# A lower bound from local energies: 8 electrons in 6 orbitals of [NC···H···H]⁻ with H1 1.07 Å from C and 2.07 Å from H4

The reacting complex [NC···H···H]⁻, with H1 1.07 Å from C and 2.07 Å from H4, in a straight line. Bond lengths in Å: C–N 1.14. We keep 8 electrons in 6 atom-centred combinations of RHF/def2-SVP orbitals, and freeze the other 8. They are 1 = s(H4), 2 = sp(N), 3 = s(H1), 4 = sp(C→H1), 5 = p(C), 6 = p(N). Only the Coulomb integrals (pp|qq) and the larger exchange integrals (pq|pq) are kept, and the mean field of the others is included in h. Off-diagonal elements of h that are smaller than 30 millihartree are dropped.

H = Σ h_pq E_pq + ½ Σ (pq|rs) (E_pq E_rs − δ_qr E_ps), where E_pq = a†_p↑ a_q↑ + a†_p↓ a_q↓. It is defined by these rounded integrals, in units of 5 millihartree, with h_pq = h_qp and (pq|rs) = (qp|rs) = (rs|pq). Any others are zero.
h11 = −295, h22 = −586, h33 = −441, h44 = −575, h55 = −528, h66 = −562, h13 = −22, h14 = 15, h23 = −6, h24 = 11, h34 = −88, h56 = −41
(11|11) = 103, (11|22) = 23, (11|33) = 55, (11|44) = 39, (11|55) = 34, (11|66) = 25, (22|22) = 151, (22|33) = 40, (22|44) = 57, (22|55) = 65, (22|66) = 131, (33|33) = 163, (33|44) = 104, (33|55) = 76, (33|66) = 45, (44|44) = 166, (44|55) = 125, (44|66) = 66, (55|55) = 126, (55|66) = 77, (66|66) = 149
(26|26) = 17, (45|45) = 16

Proved bounds are rounded outwards, and the gaps between them come from the printed numbers. Means, estimates and other approximate numbers below are rounded one at a time, so a list of them can miss its exact total in the last digit, and one that shows as zero may just be small. The bounds and gains that are used to compare choices come from unrounded coefficients, so a proof with rounded ones can differ from them. Choices that are combined are tuned again together, so their gains do not simply add.

The aim is to bound the lowest energy E with four up and four down electrons from below, using only a guess at the sizes of the ground state's amplitudes.

## A trial state

For an upper bound use a Gutzwiller state ψ. Start from the determinant with these molecular orbitals, given as unnormalized combinations of orbitals 1 to 6:
two electrons in each of (50, 0, 7, −4, 0, 0), (0, 50, 2, −1, 0, 0), (−1, 0, 34, 50, 0, 0) and (0, 0, 0, 0, 22, 25)
Expand it in occupations of the original orbitals, and multiply each term by g_p for every doubly occupied p, with g = (0.7, 0.7, 0.9, 0.8, 0.7, 0.7).
Let z1 be the number of electrons in orbital 1 minus one, m1 its up electrons minus its down electrons, and so on. Summing exactly over the determinants of ψ gives, after rounding,
⟨z⟩ ≈ (0.92, 0.99, −0.21, 0.30, −0.08, 0.08)
⟨z²⟩ ≈ (0.92, 0.99, 0.46, 0.48, 0.34, 0.34)
The off-diagonal elements of h contribute −260.78 to its energy and the rest of H −2129.11, both rounded up, so E ≤ −2389.89.

## One square for each pair of determinants

Choose any positive number u_I for each determinant I. If H connects I and J by the element t, take the vector v = u_J |I⟩ ± u_I |J⟩, with the sign of t. The nonnegative operator |t| v v†/(u_I u_J) has that same element, and has |t| u_J/u_I and |t| u_I/u_J on its diagonal. Subtracting one of these for every such pair leaves a diagonal operator, with the values
e_I = H_II − Σ_J |H_IJ| u_J/u_I, summed over J ≠ I.
So E is at least the lowest of these local energies, which is Barta's inequality. The off-diagonal elements of H are the h_pq, for an electron that moves between p and q, and the exchange integrals (pq|pq), for two opposite spins that change places or a pair that moves. Measure the local energies from −2170, the lowest H_II, and write a determinant by what each orbital holds.

Taking every u = 1 gives Gershgorin's bound.

The lowest local energies are those of these determinants, and of any with the same sum:
|2202↑↓⟩: 0 − 2·88 − 2·41 − 2·22 − 2·6 = −314
|22↑↓↓↑⟩: 0 − 2·88 − 2·41 − 22 − 15 − 11 − 6 = −312
|22↑↓↑↓⟩: 16 − 2·88 − 2·41 − 22 − 16 − 15 − 11 − 6 = −312
So E ≥ −2170 − 314 = −2484. The mean local energy, weighted by u², is about −37.61.
That mean is the energy of u itself when the signs are ignored, so no choice of u can give a bound above it.

## Improving the guess

Raising u for a determinant raises its own local energy and lowers its neighbours'. So u should grow where the local energy is lowest. Take u to be a product of factors g^f, like a Jastrow factor, where each f is a simple function of the occupations. These are the families to try:
- each orbital's charge: z1, z2, z3, z4, z5, z6
- Gutzwiller factors: z1², z2², z3², z4², z5², z6²
- spins across the strong hops: m3 m4, m5 m6
- charges across the strong hops: z3 z4, z5 z6
- both ends of a strong hop charged: z3² z4², z5² z6²
- other pairs of charges: z2 z4, z2 z5, z2 z6, z3 z5, z4 z5, z4 z6
- other coupled spins: m1 m3, m1 m4, m2 m3, m2 m4, m2 m6, m4 m5
A family is promising if it accounts for much of the variation in the local energy. So each round shows the share of its variance, weighted by u², that a least-squares fit gains from the family. But the bound depends only on the lowest local energies, so a family helps only if it tells those determinants from their neighbours. The last column is the lowest local energy with that family added, when all the g are tuned to make it highest (computed, not proved). We take the best by that column, for up to four rounds. After each choice we tune the g with a preference for values near 1, round them, and then adjust them in steps of 0.01 to raise the bound. That preference, as well as the rounding, can leave the bound below the value in the table.

## Round 1

| family | share of the variance | lowest local energy |
| --- | --- | --- |
| each orbital's charge | 66% | −273.0 |
| Gutzwiller factors | 24% | −274.1 |
| spins across the strong hops | 12% | −305.1 |
| charges across the strong hops | 39% | −306.1 |
| both ends of a strong hop charged | 12% | −304.8 |
| other pairs of charges | 26% | −312.2 |
| other coupled spins | 2% | −292.3 |

Take each orbital's charge. Tuning, rounding and adjusting the g gives
u = 1.98^(z1) · 2.72^(z2) · 0.58^(z3) · 0.6^(z4) · 0.71^(z5) · 0.77^(z6)

The lowest local energies are those of these determinants, and of any with the same sum, where the ratios are shown rounded:
|22↑↓↓↑⟩: 0 − 88·1.03448 − 88·0.96667 − 41·1.08451 − 41·0.92208 − 22·0.29293 − 15·0.30303 − 11·0.22059 − 6·0.21324 ≈ −273.07
|22↑↓↑↓⟩: 16 − 88·1.03448 − 88·0.96667 − 41·1.08451 − 41·0.92208 − 16·1.00000 − 22·0.29293 − 15·0.30303 − 11·0.22059 − 6·0.21324 ≈ −273.07
|↑2↓↑2↓⟩: 33 − 88·1.0345 − 88·0.9667 − 22·3.4138 − 41·1.0845 − 22·0.2929 − 11·0.2206 − 6·0.2132 ≈ −272.82
So E ≥ −2170 − 273.07 = −2443.07. The mean local energy, weighted by u², is about −121.42.

## Round 2

| family | share of the variance | lowest local energy |
| --- | --- | --- |
| Gutzwiller factors | 16% | −244.3 |
| spins across the strong hops | 38% | −248.9 |
| charges across the strong hops | 31% | −254.3 |
| both ends of a strong hop charged | 1% | −251.2 |
| other pairs of charges | 37% | −270.1 |
| other coupled spins | 5% | −271.4 |

Take Gutzwiller factors. Tuning, rounding and adjusting the g gives
u = 2.04^(z1) · 2.43^(z2) · 0.58^(z3) · 0.7^(z4) · 0.63^(z5) · 0.8^(z6) · 0.72^(z1²) · 1.47^(z2²) · 1.01^(z3²) · 0.9^(z4²) · 1.15^(z5²) · 0.66^(z6²)

The lowest local energies are those of these determinants, and of any with the same sum, where the ratios are shown rounded:
|22↑↓↓↑⟩: 0 − 88·1.097 − 88·0.753 − 41·0.964 − 41·0.598 − 22·0.399 − 15·0.429 − 11·0.176 − 6·0.164 ≈ −244.98
|22↑↓↑↓⟩: 16 − 88·1.097 − 88·0.753 − 41·0.964 − 41·0.598 − 16·1.000 − 22·0.399 − 15·0.429 − 11·0.176 − 6·0.164 ≈ −244.98
|↑2↓↑↓2⟩: 54 − 88·1.09707 − 88·0.75317 − 22·2.55774 − 41·1.37216 − 16·1.00000 − 22·0.20675 − 11·0.17637 − 6·0.16399 ≈ −244.82
So E ≥ −2170 − 244.98 = −2414.98. The mean local energy, weighted by u², is about −135.22.

## Round 3

| family | share of the variance | lowest local energy |
| --- | --- | --- |
| spins across the strong hops | 37% | −240.2 |
| charges across the strong hops | 48% | −236.3 |
| both ends of a strong hop charged | 12% | −239.8 |
| other pairs of charges | 39% | −231.5 |
| other coupled spins | 8% | −240.4 |

Take other pairs of charges. Tuning, rounding and adjusting the g gives
u = 1.75^(z1) · 3.04^(z2) · 0.47^(z3) · 0.71^(z4) · 0.63^(z5) · 0.89^(z6) · 0.84^(z1²) · 1.64^(z2²) · 0.93^(z3²) · 0.92^(z4²) · 0.96^(z5²) · 0.77^(z6²) · 0.89^(z2 z4) · 0.79^(z2 z5) · 0.6^(z2 z6) · 1.01^(z3 z5) · 0.72^(z4 z5) · 0.79^(z4 z6)

The lowest local energies are those of these determinants, and of any with the same sum, where the ratios are shown rounded:
|22↑↓↓↑⟩: 0 − 88·1.1503 − 88·0.6364 − 41·0.7931 − 41·0.6890 − 22·0.2973 − 15·0.3955 − 11·0.1310 − 6·0.0877 ≈ −232.44
|22↑↓↑↓⟩: 16 − 88·1.1503 − 88·0.6364 − 41·0.7931 − 41·0.6890 − 16·1.0000 − 22·0.2973 − 15·0.3955 − 11·0.1310 − 6·0.0877 ≈ −232.44
|↑↓0222⟩: 148 − 176·1.3738 − 11·6.3605 − 15·3.9565 − 22·0.2450 − 6·0.6527 ≈ −232.41
So E ≥ −2170 − 232.44 = −2402.44. The mean local energy, weighted by u², is about −114.75.

## Round 4

| family | share of the variance | lowest local energy |
| --- | --- | --- |
| spins across the strong hops | 17% | −230.2 |
| charges across the strong hops | 5% | −225.4 |
| both ends of a strong hop charged | 1% | −230.1 |
| other coupled spins | 4% | −230.5 |

Take charges across the strong hops. Tuning, rounding and adjusting the g gives
u = 1.33^(z1) · 2.32^(z2) · 0.51^(z3) · 0.82^(z4) · 0.78^(z5) · 1.03^(z6) · 1.12^(z1²) · 1.66^(z2²) · 0.75^(z3²) · 0.72^(z4²) · 0.61^(z5²) · 0.52^(z6²) · 0.85^(z2 z4) · 0.67^(z2 z5) · 0.57^(z2 z6) · 0.91^(z3 z5) · 0.67^(z4 z5) · 0.78^(z4 z6) · 0.64^(z3 z4) · 0.45^(z5 z6)

The lowest local energies are those of these determinants, and of any with the same sum, where the ratios are shown rounded:
|22↑↓↑↓⟩: 16 − 88·1.1531 − 88·0.6174 − 41·0.7919 − 41·0.6274 − 16·1.0000 − 22·0.2568 − 15·0.3369 − 11·0.1533 − 6·0.0993 ≈ −226.98
|↑↑2↓↓2⟩: 130 − 88·1.20395 − 22·3.89438 − 11·4.54251 − 15·2.62008 − 6·5.73904 − 41·0.80840 − 11·0.43526 − 15·0.24819 ≈ −226.98
|222020⟩: 185 − 176·1.52893 − 82·1.50439 − 30·0.35727 − 16·0.29285 − 22·0.11756 − 17·0.10559 ≈ −227.24
So E ≥ −2170 − 227.24 = −2397.24. The mean local energy, weighted by u², is about −163.44.

## Where the slack is

The bound is about 7.35 below the upper bound. In ψ the squares account for 3.85 of that, and local energies above the lowest for 3.50. A perfect u would give about −2390.76 (computed, not proved), which is the lowest energy if every off-diagonal element of H is made negative. The rest of the way to E is the price of ignoring the signs, which can't all be favourable around every loop of moves.

## Result

So −2397.24 ≤ E ≤ −2389.89 is proved for this Hamiltonian. The window is 7.35 wide (about 37 millihartree). Diagonalizing in floating point gives E ≈ −2390.74, which isn't part of the proof.

# The same method for 8 electrons in 6 orbitals of [NC···H···H]⁻ with H1 1.46 Å from C and 0.89 Å from H4

The reacting complex [NC···H···H]⁻, with H1 1.46 Å from C and 0.89 Å from H4, in a straight line. Bond lengths in Å: C–N 1.14. We keep 8 electrons in 6 atom-centred combinations of RHF/def2-SVP orbitals, and freeze the other 8. They are 1 = s(H1), 2 = s(H4), 3 = sp(N), 4 = sp(C), 5 = p(C), 6 = p(N). Only the Coulomb integrals (pp|qq) and the larger exchange integrals (pq|pq) are kept, and the mean field of the others is included in h. Off-diagonal elements of h that are smaller than 30 millihartree are dropped.

H = Σ h_pq E_pq + ½ Σ (pq|rs) (E_pq E_rs − δ_qr E_ps), where E_pq = a†_p↑ a_q↑ + a†_p↓ a_q↓. It is defined by these rounded integrals, in units of 5 millihartree, with h_pq = h_qp and (pq|rs) = (qp|rs) = (rs|pq). Any others are zero.
h11 = −457, h22 = −361, h33 = −578, h44 = −567, h55 = −523, h66 = −555, h12 = −64, h14 = −57, h24 = 16, h34 = 8, h56 = −41
(11|11) = 171, (11|22) = 90, (11|33) = 36, (11|44) = 87, (11|55) = 66, (11|66) = 40, (22|22) = 138, (22|33) = 27, (22|44) = 50, (22|55) = 42, (22|66) = 29, (33|33) = 149, (33|44) = 55, (33|55) = 64, (33|66) = 129, (44|44) = 141, (44|55) = 116, (44|66) = 64, (55|55) = 124, (55|66) = 77, (66|66) = 147
(36|36) = 17, (45|45) = 17

The aim is to bound the lowest energy E with four up and four down electrons from below, using only a guess at the sizes of the ground state's amplitudes.

## A trial state

For an upper bound use a Gutzwiller state ψ. Start from the determinant with these molecular orbitals, given as unnormalized combinations of orbitals 1 to 6:
two electrons in each of (3, 5, 0, 0, 0, 0), (0, 0, 1, 0, 0, 0), (3, −2, 0, 10, 0, 0) and (0, 0, 0, 0, 4, 5)
Expand it in occupations of the original orbitals, and multiply each term by g_p for every doubly occupied p, with g = (0.9, 0.7, 0.7, 0.8, 0.7, 0.7).
Summing exactly over the determinants of ψ gives, after rounding,
⟨z⟩ ≈ (−0.12, 0.38, 1.00, 0.73, −0.15, 0.15)
⟨z²⟩ ≈ (0.44, 0.50, 1.00, 0.76, 0.35, 0.35)
The off-diagonal elements of h contribute −255.19 to its energy and the rest of H −2174.67, both rounded up, so E ≤ −2429.86.

## One square for each pair of determinants

The off-diagonal elements of H are the h_pq, for an electron that moves between p and q, and the exchange integrals (pq|pq), for two opposite spins that change places or a pair that moves. Measure the local energies from −2220, the lowest H_II, and write a determinant by what each orbital holds.

Taking every u = 1 gives Gershgorin's bound.

The lowest local energies are those of these determinants, and of any with the same sum:
|↑↓22↑↓⟩: 0 − 2·64 − 2·41 − 57 − 16 = −283
|0222↑↓⟩: 17 − 2·64 − 2·57 − 2·41 = −307
|022202⟩: 55 − 2·64 − 2·57 − 2·41 − 17 = −286
So E ≥ −2220 − 307 = −2527. The mean local energy, weighted by u², is about −41.67.

## Improving the guess

Take u to be a product of factors g^f, like a Jastrow factor, where each f is a simple function of the occupations. These are the families to try:
- each orbital's charge: z1, z2, z3, z4, z5, z6
- Gutzwiller factors: z1², z2², z3², z4², z5², z6²
- spins across the strong hops: m1 m2, m1 m4, m5 m6
- charges across the strong hops: z1 z2, z1 z4, z5 z6
- both ends of a strong hop charged: z1² z2², z1² z4², z5² z6²
- other pairs of charges: z1 z5, z3 z4, z3 z5, z3 z6, z4 z5, z4 z6
- other coupled spins: m2 m4, m3 m4, m3 m6, m4 m5
The last column is the lowest local energy with that family added, when all the g are tuned to make it highest (computed, not proved).

## Round 1

| family | share of the variance | lowest local energy |
| --- | --- | --- |
| each orbital's charge | 59% | −260.8 |
| Gutzwiller factors | 25% | −274.9 |
| spins across the strong hops | 14% | −286.7 |
| charges across the strong hops | 49% | −275.8 |
| both ends of a strong hop charged | 16% | −287.8 |
| other pairs of charges | 31% | −264.8 |
| other coupled spins | 1% | −307.0 |

Take each orbital's charge. Tuning, rounding and adjusting the g gives
u = 0.69^(z1) · 0.74^(z2) · 2.9^(z3) · 1.04^(z4) · 0.88^(z5) · 0.75^(z6)

The lowest local energies are those of these determinants, and of any with the same sum, where the ratios are shown rounded:
|0222↑↓⟩: 17 − 128·0.9324 − 114·0.6635 − 41·1.1733 − 41·0.8523 ≈ −261.04
|↑↓2202⟩: 25 − 82·1.1733 − 64·1.0725 − 64·0.9324 − 57·0.6635 − 17·0.7160 − 16·0.7115 ≈ −260.90
|↑↓2↓↑2⟩: 59 − 57·1.5072 − 64·1.0725 − 64·0.9324 − 41·1.1733 − 57·0.6635 − 17·1.0000 − 8·0.3586 ≈ −261.02
So E ≥ −2220 − 261.04 = −2481.04. The mean local energy, weighted by u², is about −113.55.

## Round 2

| family | share of the variance | lowest local energy |
| --- | --- | --- |
| Gutzwiller factors | 20% | −235.3 |
| spins across the strong hops | 29% | −235.2 |
| charges across the strong hops | 32% | −251.3 |
| both ends of a strong hop charged | 7% | −251.2 |
| other pairs of charges | 16% | −254.2 |
| other coupled spins | 1% | −250.1 |

Take spins across the strong hops. Tuning, rounding and adjusting the g gives
u = 0.61^(z1) · 0.85^(z2) · 3.16^(z3) · 0.92^(z4) · 0.78^(z5) · 0.86^(z6) · 0.83^(m1 m2) · 1.01^(m1 m4) · 0.81^(m5 m6)

The lowest local energies are those of these determinants, and of any with the same sum, where the ratios are shown rounded:
|0222↑↓⟩: 17 − 128·0.865 − 114·0.656 − 41·0.893 − 41·0.735 ≈ −235.25
|↑↓2↓2↑⟩: 29 − 64·1.1681 − 57·1.2643 − 41·1.1026 − 64·0.6016 − 57·0.5558 − 8·0.2941 ≈ −235.57
|2↑202↓⟩: 118 − 57·1.7991 − 64·1.3934 − 57·1.2394 − 41·1.1026 − 17·1.3912 − 16·1.0824 − 16·0.2911 ≈ −235.21
So E ≥ −2220 − 235.57 = −2455.57. The mean local energy, weighted by u², is about −136.90.

## Round 3

| family | share of the variance | lowest local energy |
| --- | --- | --- |
| Gutzwiller factors | 5% | −224.6 |
| charges across the strong hops | 48% | −223.3 |
| both ends of a strong hop charged | 1% | −228.8 |
| other pairs of charges | 15% | −224.6 |
| other coupled spins | 1% | −231.0 |

Take charges across the strong hops. Tuning, rounding and adjusting the g gives
u = 0.84^(z1) · 0.96^(z2) · 2.28^(z3) · 1.18^(z4) · 0.61^(z5) · 0.76^(z6) · 0.78^(m1 m2) · 0.82^(m1 m4) · 0.6^(m5 m6) · 0.93^(z1 z2) · 0.78^(z1 z4) · 0.78^(z5 z6)

The lowest local energies are those of these determinants, and of any with the same sum, where the ratios are shown rounded:
|↑↓22↑↓⟩: 0 − 64·1.22888 − 41·0.95839 − 64·0.57242 − 57·0.55525 − 41·0.61741 − 16·0.77387 ≈ −223.92
|↑22↓↓↑⟩: 41 − 57·1.588 − 64·0.718 − 57·0.696 − 41·0.958 − 41·0.617 − 16·1.292 − 8·0.424 ≈ −223.78
|2↑2↓↓↑⟩: 68 − 57·1.8010 − 64·1.3937 − 41·0.9584 − 41·0.6174 − 16·1.0309 − 16·0.9700 − 8·0.4037 ≈ −223.71
So E ≥ −2220 − 223.93 = −2443.93. The mean local energy, weighted by u², is about −156.93.

## Round 4

| family | share of the variance | lowest local energy |
| --- | --- | --- |
| Gutzwiller factors | 10% | −218.3 |
| both ends of a strong hop charged | 7% | −219.3 |
| other pairs of charges | 5% | −217.7 |
| other coupled spins | 5% | −218.3 |

Take other pairs of charges. Tuning, rounding and adjusting the g gives
u = 0.83^(z1) · 0.96^(z2) · 2.5^(z3) · 0.81^(z4) · 0.77^(z5) · 0.81^(z6) · 0.78^(m1 m2) · 0.83^(m1 m4) · 0.63^(m5 m6) · 0.94^(z1 z2) · 0.78^(z1 z4) · 0.87^(z5 z6) · 0.94^(z1 z5) · 1.44^(z3 z4) · 0.78^(z3 z5) · 0.77^(z3 z6) · 0.97^(z4 z5) · 1.16^(z4 z6)

The lowest local energies are those of these determinants, and of any with the same sum, where the ratios are shown rounded:
|↑↓22↑↓⟩: 0 − 64·1.23045 − 41·0.89929 − 64·0.55959 − 57·0.55504 − 41·0.58310 − 16·0.77346 ≈ −219.35
|0222↑↓⟩: 17 − 128·0.8127 − 114·0.6286 − 41·0.8453 − 41·0.6203 ≈ −218.78
|↑↓2202⟩: 25 − 82·1.11199 − 64·1.15663 − 64·0.59531 − 57·0.49375 − 16·0.64678 − 17·0.14914 ≈ −219.33
So E ≥ −2220 − 219.36 = −2439.36. The mean local energy, weighted by u², is about −151.35.

## Where the slack is

The bound is about 9.50 below the upper bound. In ψ the squares account for 4.90 of that, and local energies above the lowest for 4.59. Rounding accounts for the remaining 0.01. A perfect u would give about −2430.73 (computed, not proved), which is the lowest energy if every off-diagonal element of H is made negative. The rest of the way to E is the price of ignoring the signs, which can't all be favourable around every loop of moves.

## Result

So −2439.36 ≤ E ≤ −2429.86 is proved for this Hamiltonian. The window is 9.50 wide (about 48 millihartree). Diagonalizing in floating point gives E ≈ −2430.71, which isn't part of the proof.

# The same method for 8 electrons in 6 orbitals of [NC···H···H]⁻ with H1 2.35 Å from C and 0.78 Å from H4

The reacting complex [NC···H···H]⁻, with H1 2.35 Å from C and 0.78 Å from H4, in a straight line. Bond lengths in Å: C–N 1.14. We keep 8 electrons in 6 atom-centred combinations of RHF/def2-SVP orbitals, and freeze the other 8. They are 1 = s(H1), 2 = s(H4), 3 = sp(N), 4 = sp(C), 5 = p(C), 6 = p(N). Only the Coulomb integrals (pp|qq) and the larger exchange integrals (pq|pq) are kept, and the mean field of the others is included in h. Off-diagonal elements of h that are smaller than 30 millihartree are dropped.

H = Σ h_pq E_pq + ½ Σ (pq|rs) (E_pq E_rs − δ_qr E_ps), where E_pq = a†_p↑ a_q↑ + a†_p↓ a_q↓. It is defined by these rounded integrals, in units of 5 millihartree, with h_pq = h_qp and (pq|rs) = (qp|rs) = (rs|pq). Any others are zero.
h11 = −379, h22 = −324, h33 = −562, h44 = −514, h55 = −486, h66 = −537, h12 = −65, h14 = −18, h24 = 10, h34 = 6, h56 = −41
(11|11) = 160, (11|22) = 94, (11|33) = 28, (11|44) = 57, (11|55) = 45, (11|66) = 31, (22|22) = 153, (22|33) = 22, (22|44) = 38, (22|55) = 32, (22|66) = 24, (33|33) = 148, (33|44) = 53, (33|55) = 64, (33|66) = 128, (44|44) = 123, (44|55) = 108, (44|66) = 61, (55|55) = 124, (55|66) = 77, (66|66) = 146
(36|36) = 16, (45|45) = 16

The aim is to bound the lowest energy E with four up and four down electrons from below, using only a guess at the sizes of the ground state's amplitudes.

## A trial state

For an upper bound use a Gutzwiller state ψ. Start from the determinant with these molecular orbitals, given as unnormalized combinations of orbitals 1 to 6:
two electrons in each of (41, 50, 0, 0, 0, 0), (0, 0, 1, 0, 0, 0), (5, −4, 0, 50, 0, 0) and (0, 0, 0, 0, 4, 5)
Expand it in occupations of the original orbitals, and multiply each term by g_p for every doubly occupied p, with g = (0.85, 0.75, 1, 0.75, 0.7, 0.7).
Summing exactly over the determinants of ψ gives, after rounding,
⟨z⟩ ≈ (−0.08, 0.12, 1.00, 0.96, −0.15, 0.15)
⟨z²⟩ ≈ (0.40, 0.40, 1.00, 0.96, 0.35, 0.35)
The off-diagonal elements of h contribute −211.565 to its energy and the rest of H −2069.526, both rounded up, so E ≤ −2281.09.

## One square for each pair of determinants

The off-diagonal elements of H are the h_pq, for an electron that moves between p and q, and the exchange integrals (pq|pq), for two opposite spins that change places or a pair that moves. Measure the local energies from −2112, the lowest H_II, and write a determinant by what each orbital holds.

Taking every u = 1 gives Gershgorin's bound.

The lowest local energies are those of these determinants, and of any with the same sum:
|↑↓22↑↓⟩: 0 − 2·65 − 2·41 − 18 − 10 = −240
|↑↓2202⟩: 30 − 2·65 − 2·41 − 18 − 16 − 10 = −226
|0222↑↓⟩: 44 − 2·65 − 2·41 − 2·18 = −204
So E ≥ −2112 − 240 = −2352. The mean local energy, weighted by u², is about 27.34.

## Improving the guess

Take u to be a product of factors g^f, like a Jastrow factor, where each f is a simple function of the occupations. These are the families to try:
- each orbital's charge: z1, z2, z3, z4, z5, z6
- Gutzwiller factors: z1², z2², z3², z4², z5², z6²
- spins across the strong hops: m1 m2, m5 m6
- charges across the strong hops: z1 z2, z5 z6
- both ends of a strong hop charged: z1² z2², z5² z6²
- other pairs of charges: z1 z4, z3 z4, z3 z5, z3 z6, z4 z5, z4 z6
- other coupled spins: m1 m4, m2 m4, m3 m4, m3 m6, m4 m5
The last column is the lowest local energy with that family added, when all the g are tuned to make it highest (computed, not proved).

## Round 1

| family | share of the variance | lowest local energy |
| --- | --- | --- |
| each orbital's charge | 53% | −217.5 |
| Gutzwiller factors | 29% | −196.1 |
| spins across the strong hops | 11% | −214.7 |
| charges across the strong hops | 47% | −219.7 |
| both ends of a strong hop charged | 18% | −218.5 |
| other pairs of charges | 31% | −220.9 |
| other coupled spins | 2% | −225.7 |

Take Gutzwiller factors. Tuning, rounding and adjusting the g gives
u = 0.86^(z1²) · 2.38^(z3²) · 2.95^(z4²) · 1.04^(z5²) · 0.88^(z6²)

The lowest local energies are those of these determinants, and of any with the same sum, where the ratios are shown rounded:
|↑↓2202⟩: 30 − 130·0.8600 − 82·1.0927 − 16·1.0000 − 18·0.2915 − 10·0.3390 ≈ −196.04
|0222↑↓⟩: 44 − 130·1.16279 − 82·0.91520 − 36·0.39417 ≈ −196.40
|↑↓2↓2↑⟩: 49 − 130·0.8600 − 36·2.5370 − 41·0.8462 − 6·1.2395 ≈ −196.26
So E ≥ −2112 − 196.4 = −2308.4. The mean local energy, weighted by u², is about 29.90.

## Round 2

| family | share of the variance | lowest local energy |
| --- | --- | --- |
| each orbital's charge | 43% | −173.3 |
| spins across the strong hops | 4% | −195.1 |
| charges across the strong hops | 47% | −186.0 |
| both ends of a strong hop charged | 1% | −194.7 |
| other pairs of charges | 33% | −172.1 |
| other coupled spins | 0% | −194.9 |

Take other pairs of charges. Tuning, rounding and adjusting the g gives
u = 0.88^(z1²) · 0.92^(z2²) · 1.48^(z3²) · 1.38^(z4²) · 0.87^(z5²) · 0.84^(z6²) · 0.91^(z1 z4) · 3.02^(z3 z4) · 1.02^(z3 z5) · 1.09^(z3 z6) · 0.83^(z4 z5) · 0.96^(z4 z6)

The lowest local energies are those of these determinants, and of any with the same sum, where the ratios are shown rounded:
|↑↓22↑↓⟩: 0 − 65·0.8897 − 65·0.7367 − 41·0.9033 − 41·0.5913 − 18·0.2112 − 10·0.2208 ≈ −173.00
|↑↓2202⟩: 30 − 82·1.1071 − 65·0.8897 − 65·0.7367 − 18·0.1826 − 16·0.1238 − 10·0.1909 ≈ −173.67
|2↑2↓02⟩: 148 − 82·1.28049 − 18·5.47768 − 65·1.04545 − 10·4.03560 − 6·0.91839 − 10·0.39942 ≈ −173.41
So E ≥ −2112 − 173.68 = −2285.68. The mean local energy, weighted by u², is about −52.03.

## Round 3

| family | share of the variance | lowest local energy |
| --- | --- | --- |
| each orbital's charge | 24% | −172.0 |
| spins across the strong hops | 17% | −172.1 |
| charges across the strong hops | 62% | −171.8 |
| both ends of a strong hop charged | 7% | −172.1 |
| other coupled spins | 0% | −172.0 |

None of these beats the previous table's best by more than 2 millihartree, so stop.

## Where the slack is

The bound is about 4.59 below the upper bound. In ψ the squares account for 1.58 of that, and local energies above the lowest for 3.01. A perfect u would give about −2281.62 (computed, not proved), which is the lowest energy if every off-diagonal element of H is made negative. That is E itself, to these digits, so the fermions' signs cost nothing here.

## Result

So −2285.68 ≤ E ≤ −2281.09 is proved for this Hamiltonian. The window is 4.59 wide (about 23 millihartree). Diagonalizing in floating point gives E ≈ −2281.62, which isn't part of the proof.